Eight protons in the 0h11/2 shell with a Gaussian force: bounds on the lowest I = 6 level

Eight protons occupy one j = 11/2 orbit, a finite basis of 12 states, as in the simplest model of ¹⁵⁴Hf on a ¹⁴⁶Gd core. In MeV,
H = −2 n₀ − 1.5 n₂ − 0.75 n₄ − 0.12 n₆ + 0.43 n₈ + 1.3 n₁₀,
where n_J counts the pairs of angular momentum J = 0, 2, …, 10. The pair energies come, scaled and rounded, from an attraction ∝ exp(−r²/μ²) in even partial waves, and a repulsion half as strong in odd ones, with μ = 2 in units of the oscillator length. Bound E, the lowest of the four levels with total spin I = 6.

Bounds are rounded outwards (lower ones down, upper ones up), and the certificate's collected terms down. Gaps and percentages come from the printed numbers.

⟨H⟩ depends only on the mean n_J ≥ 0, so minimizing it under any conditions that every state obeys bounds E from below. There are 8·7/2 = 28 pairs, so E ≥ 28·(−2) = −56. Written as a sum over pairs, I² fixes X = 6 n₂ + 20 n₄ + 42 n₆ + 72 n₈ + 110 n₁₀ at I(I + 1) + 8·6·j(j + 1) = 42 + 1716 = 1758. These sum rules give −3.26, at n₀ = 661/55 and n₁₀ = 879/55.

The square of the rank-k multipole operator (k = 2, …, 11) can't be negative. Recoupled into pairs, it is G_k = 8 + 2 Σ R_k(J) n_J ≥ 0, with R_k(J) = −12{11/2 11/2 J; 11/2 11/2 k} (a 6j symbol). The four holes form pairs too. In a channel of w = 2J + 1 states, reordering the operators counts h_J = n_J + w(1 − 2·8/12) ≥ 0 of them, so n₀ ≥ 1/3, n₂ ≥ 5/3, n₄ ≥ 3, n₆ ≥ 13/3, n₈ ≥ 17/3 and n₁₀ ≥ 7. With v particles unpaired (the seniority), the quasi-spin Casimir gives n₀ = (8 − v)(6 − v)/24. The levels divide into 1 with v = 2 and 3 with v = 4, so n₀ ≤ 1.

Of these 17 inequalities the minimum violates ten. Each step imposes the violated one that raises the bound most. Only the closest runners-up are named, and bounds come from the unrounded minima.
1. G₃ = 8 − (6006 n₀ + 3198 n₂ − 1058 n₄ − 2730 n₆ + 294 n₈ + 2574 n₁₀)/3003 is −29.7 there. Imposing G₃ ≥ 0 gives E ≥ 3.73, at n₀ ≈ 3.22, n₆ ≈ 0.865 and n₈ ≈ 23.91. In its place, G₁₁ (which was −16) would give 3.03, G₅ (which was −27) would give 1.21 and n₀ ≤ 1 would give 0.46.
2. Imposing n₄ ≥ 3 gives E ≥ 4.14, at n₀ ≈ 2.59, n₄ = 3, n₈ ≈ 20.19 and n₁₀ ≈ 2.22. In its place, G₇ (which was −17) would give 4.11, n₀ ≤ 1 would give 4.05 and n₁₀ ≥ 7 would give 4.01.
3. G₇ = 8 − (461890 n₀ − 204782 n₂ + 127585 n₄ − 114855 n₆ + 182055 n₈ + 27775 n₁₀)/230945 is −15.0 there. Imposing G₇ ≥ 0 gives E ≥ 4.48, at n₀ ≈ 3.60, n₄ = 3, n₆ ≈ 8.25, n₈ ≈ 2.51 and n₁₀ ≈ 10.64. In its place, n₀ ≤ 1 would give 4.41.
4. Imposing n₀ ≤ 1 gives E ≥ 4.63, at n₀ = 1, n₂ ≈ 2.98, n₄ = 3, n₆ ≈ 3.68, n₈ ≈ 10.07 and n₁₀ ≈ 7.28. In its place, G₅ (which was −8.7) would give 4.58.
5. Imposing n₆ ≥ 13/3 gives E ≥ 4.67, at n₀ = 1, n₂ ≈ 3.09, n₄ = 3, n₆ = 13/3, n₈ ≈ 8.57 and n₁₀ ≈ 8.01.
Now all 17 hold, and G₇ is no longer tight. For a certificate, subtract the conditions with rounded multipliers, collect terms, and give all 28 pairs the lowest coefficient:
H ≥ H − 0.1833 G₃ − 0.1184 h₄ − 0.1693 (1 − n₀) − 0.06213 h₆ − 0.02656 (X − 1758)
≥ 45.6812 − 1.4641 n₀ − 1.4642 n₂ − 1.4642 n₄ − 1.4643 n₆ − 1.4644 n₈ − 1.4645 n₁₀
≥ 45.6812 − 28·1.4645 ≥ 4.67.
Leaving out one group at a time, the linear program falls to 4.23 without the odd-rank G_k, to 4.50 without the hole pairs and to 4.58 without seniority, and can spare the even-rank G_k.

Trial states in this sector bound E from above. The one of seniority 2, with n_J ≈ 1.00, 1.98, 3.68, 6.18, 6.69, 8.46, gives E ≤ 5.41. One of greatest G₂, with n_J ≈ 0.42, 2.93, 4.26, 5.15, 6.24, 8.99, gives E ≤ 5.33. The best I = 6 vector in 21 determinants (9 ms), with n_J ≈ 0.40, 3.13, 3.66, 5.17, 7.14, 8.50, gives E ≤ 5.26. The best vector's excess of 0.59 MeV over 4.67 comes from the certificate's terms (multiplier times value in the unrounded state), led by 0.1833·1.86 for G₃ (58%), 0.1693·0.597 for (1 − n₀) (17%), 0.1184·0.657 for h₄ (13%) and 0.06213·0.835 for h₆ (9%). The other 3% is rounding and smaller terms.

For O of the form a†a†a† (T1) or a†a†a (T2), the three-body terms of O†O + OO† ≥ 0 cancel, which leaves 28 matrix conditions on the n_J, of size ≤ 6. Step 5 violates seven, above all T2 at rank 5/2. That one implies −137 n₀ − 55 n₂ + 41 n₄ + 181 n₆ − 27 n₈ − 60 n₁₀ ≥ 0, where step 5 has −112, and this cut alone gives 4.72. With all 28, a minimum (uncertified) has n_J ≈ 1.00, 2.91, 3.19, 4.97, 7.47, 8.45.
conditions | E ≥ | gap | time
sum rules | −3.26 | 456% | <1 ms
linear program | 4.67 | 32% | 1 ms
+ T1 | 4.67 | 32% | 20 ms
+ T2 | 4.84 | 22% | 50 ms
Gaps to the upper bound are shares of the 1.87 MeV of binding below 7.13, the mean energy of all states. So 4.84 ≤ E ≤ 5.26 MeV, with the lower bound from the T2 row, whose own certificate isn't printed.

Nearby spins have these numbers of levels, two lower bounds and upper bound.
I | levels | linear program | + T1, T2 | E ≤
2 | 3 | 3.72 | 3.93 | 4.05
3 | 1 | 3.99 | 4.29 | 5.09
4 | 4 | 4.09 | 4.28 | 4.60
5 | 2 | 4.47 | 4.73 | 5.26
6 | 4 | 4.67 | 4.84 | 5.26
7 | 2 | 5.16 | 5.39 | 5.83
8 | 4 | 5.47 | 5.64 | 5.94
9 | 2 | 6.06 | 6.29 | 6.54
A further trial vector, of unrestricted spin, puts the ground state at or below 3.51. Run on all 15 possible spins, listed or not, the linear program proves that it has I = 0, the least bound among the rest being 3.72 at I = 2.